Glauber dynamics of a lattice gas on the breathing kagome lattice

Every site of the breathing kagome lattice (each site has 2 up-triangle bonds and 2 down-triangle bonds) has a particle (●) or none (○). A configuration's weight has a factor 1/2 per up-triangle bond with both ends occupied, 0 per down-triangle bond with both ends occupied and 1/2 per particle. At rate 1 each site is redrawn given the rest. Bound the generator's least nonzero decay rate Δ, for all large periodic systems whose sides are multiples of 6 cells.

All bounds and ranges are rounded outwards (lower limits down, upper ones up). The percentage width comes from the printed bounds.

Dobrushin's bound. A one-site difference between two coupled copies heals at rate 1. It spreads to a neighbour no faster than its influence, the total variation by which it changes that neighbour's law. So Δ ≥ 1 − Σ influence. Throughout, outside neighbours are treated as independent, even if shared or adjacent, which only adds cases. A site's law, as one neighbour (the partner) changes, with one row for each value of its odds:
other neighbours | odds ●:○ without the partner | P(●) if the partner is ●, ○ | influence
up-triangle bond:
up-triangle ●, down-triangle ●● | 0:1 | 0, 0 | 0
up-triangle ●, down-triangle ○○ | 1:4 | 1/9, 1/5 | 4/45
up-triangle ○, down-triangle ○○ | 1:2 | 1/5, 1/3 | 2/15
down-triangle bond:
up-triangle ●●, down-triangle ● | 0:1 | 0, 0 | 0
up-triangle ●●, down-triangle ○ | 1:8 | 0, 1/9 | 1/9
up-triangle ●○, down-triangle ○ | 1:4 | 0, 1/5 | 1/5
up-triangle ○○, down-triangle ○ | 1:2 | 0, 1/3 | 1/3
Here 1 − (2·2/15 + 2·1/3) gives Δ ≥ 1/15.

Pairs. Minus the generator is a sum H of projectors hₓ = 1 − (conditional average over site x), which commute unless adjacent, so H² ≥ H + Σ{h,h′} over bonds. Also {h,h′} ≥ −c(h + h′), with c the two sites' maximal correlation given the rest. The largest distinct values:
bond | their odds without each other | joint weights | c²
up-triangle | 1:2, 1:2 | [[1,4], [4,8]] | 8²/(5·12·5·12) = 4/225
down-triangle | 1:2, 1:2 | [[0,1], [1,2]] | 1²/(1·3·1·3) = 1/9
So the largest c on each bond equals the largest influence, and this gains nothing on Dobrushin.

The coefficient of h may depend on the other sites, which h leaves alone. An exact check shows {h,h′} + ah + a′h′ ≥ 0 with these a, listed by the site's odds without its partner, for partner ●, ○ (a dash where h vanishes):
down-triangle bond: 1:8 → –, 0.112; 1:4 → –, 0.201; 1:2 → –, 0.334
up-triangle bond: 1:4 → 0.293, 0.063; 1:2 → 0.345, 0.07
Over its bonds, a site's a add up to 2·0.112 + 2·0.293 = 0.81 amid up-triangle ●●, down-triangle ○○; 2·0.201 + 0.063 + 0.345 = 0.81 amid up-triangle ●○, down-triangle ○○; 2·0.334 + 2·0.07 = 0.808 amid up-triangle ○○, down-triangle ○○. The largest possible sum is 0.81, so Δ ≥ 0.19.

Clusters. A semidefinite program shares the products in H² among the bonds and the connected sets of k sites, so that each set's Σb{h,h′} + Σah is ≥ 0 for every boundary. Then Δ ≥ 1 − Σa, summed over the sets that contain a site.
k | shapes | boundary cases | Δ ≥ (each a constant) | Δ ≥ (each a depends on the neighbours) | unknowns in the latter | seconds
2 | 2 | 14 | 0.0666 | 0.193 | 7 | 0.02
3 | 3 | 62 | 0.533 | 0.564 | 29 | 0.05
4 | 4 | 194 | 0.541 | 0.569 | 59 | 0.3
5 | 6 | 686 | 0.565 | 0.589 | 127 | 3
Without the positive products of non-neighbours, k = 5 gives 0.568.

Upper bound. Δ ≤ ⟨H²⟩/⟨H⟩ for any test function. Take Σεₓuₓ, with u = 1, 0 on ●, ○ and ε having phases in multiples of π/3 whose differences have mean cosine −1/2 on up-triangle bonds and −1/2 on down-triangle bonds (averaging over the pattern's symmetric images gives every such bond that mean). With dₓ = hₓuₓ, the ratio is 1 + 2Σ_bonds Re(ε*ε′)⟨dd′⟩/Σ_sites |ε|²⟨d²⟩. Each average lies between its extremes over all boundary conditions of a surrounding patch:
patch | ⟨d²⟩ | ⟨dd′⟩ up-triangle | ⟨dd′⟩ down-triangle | Δ ≤
7 sites (0.01 s) | 0.11 to 0.181 | 0.0078 to 0.0197 | 0.0298 to 0.0523 | 0.793
10 sites (0.02 s) | 0.112 to 0.164 | 0.008 to 0.0172 | 0.0302 to 0.0493 | 0.768
14 sites (0.03 s) | 0.112 to 0.134 | 0.008 to 0.0132 | 0.0314 to 0.0422 | 0.706
20 sites (1 s) | 0.12 to 0.132 | 0.0085 to 0.0108 | 0.0325 to 0.0373 | 0.690
Per cell, the last is 1 + (−3·0.0085 − 3·0.0325)/(3·0.132). So 0.589 ≤ Δ ≤ 0.690, a width of 15% of the upper bound.